Particular solutions in a convex pentagon

The vertices are A(0, 0), B(2, 1), C(3, 2), D(2, 3) and E(1, 2), anticlockwise. Enclose the lowest eigenvalues of the continuum −∇² with hard walls.

Bounds are rounded outwards (lower ones down, upper ones up), and the relative error ε is rounded up.

In polar coordinates about a corner, with θ = 0 on the next side and continuous across the polygon, write [ν] = J_ν(2.66r) sin νθ. If ν is a multiple of 180°/angle, this vanishes on both adjacent sides. The sum u of the terms below solves −∇²u = 2.66²u exactly, and is fitted to be small on the walls. Every fit starts from an accurate finite-element estimate of the level.

corner | angle | terms | r, θ at (1.8, 1.8) | value there
A | 36.87° | −1.57[4.882] | 2.546, 18.4° | −0.5629
B | 161.57° | 1.59[1.114] + 0.42[2.228] − 0.04[3.342] − 0.73[4.456] − 0.6[5.571] | 0.8246, 59.0° | 0.9349
C | 90° | −0.31[2] + 0.14[4] | 1.217, 54.5° | −0.1555
D | 90° | −0.31[2] − 0.14[4] | 1.217, 35.5° | −0.1555
E | 161.57° | 1.59[1.114] − 0.42[2.228] − 0.04[3.342] + 0.73[4.456] − 0.6[5.571] | 0.8246, 102.5° | 0.9349

side | u at its midpoint, corner by corner | proved bound on its size along the side
AB | 0.0089 + 0.0478 − 0.0592 = −0.0025 | 0.0086
BC | −0.1212 − 0.0348 + 0.1541 = −0.0019 | 0.0054
CD | 0.2678 − 0.1301 − 0.1301 = 0.0076 | 0.0078
DE | −0.1212 + 0.1541 − 0.0348 = −0.0019 | 0.0054
EA | −0.0592 + 0.0478 + 0.0089 = −0.0025 | 0.0086

On the disc of radius 0.7 about (1.8, 1.8), the angular mean of u is 0.996 J₀(2.66r), whose square integrates to 0.996²π×0.7²(J₀² + J₁²), with J₀ = 0.304 and J₁ = 0.582 at the rim. So ‖u‖ ≥ 0.811. Then ε = (wall maximum)√area/‖u‖ ≤ 0.0086√3.5/0.811 ≤ 0.020, and Moler–Payne puts a level between 2.66²/(1 ± ε), in [6.93, 7.22]. It is λ₁, since finite elements prove λ₂ ≥ 12.6. Longer sums, with the wavenumber refitted, give:

terms | relative error ε | lower | upper | time
16 | 0.015 | 6.98 | 7.20 | 0.1 s
24 | 0.00056 | 7.0901 | 7.0982 | 0.2 s
32 | 1.5×10⁻⁵ | 7.09402 | 7.09424 | 0.2 s
40 | 7.0×10⁻⁷ | 7.0941283 | 7.0941383 | 0.2 s

With one corner left out and all 32 terms placed at the others, ε is 0.033 without B (ν = 1.114), 0.033 without E (ν = 1.114), 2.8×10⁻⁵ without C (ν = 2), 2.8×10⁻⁵ without D (ν = 2) and 1.1×10⁻⁵ without A (ν = 4.882).

Higher levels are enclosed in the same way, and numbered by finite-element bounds on their neighbours.

level | the one before ≤ | the next ≥ | ε, 40 terms | enclosure
2 | 7.10 | 19.7 | 2.3×10⁻⁶ | 12.704359 to 12.704418
3 | 12.8 | 22.2 | 5.5×10⁻⁶ | 20.00294 to 20.00317
4 | 20.1 | 28.4 | 9.4×10⁻⁶ | 22.53509 to 22.53552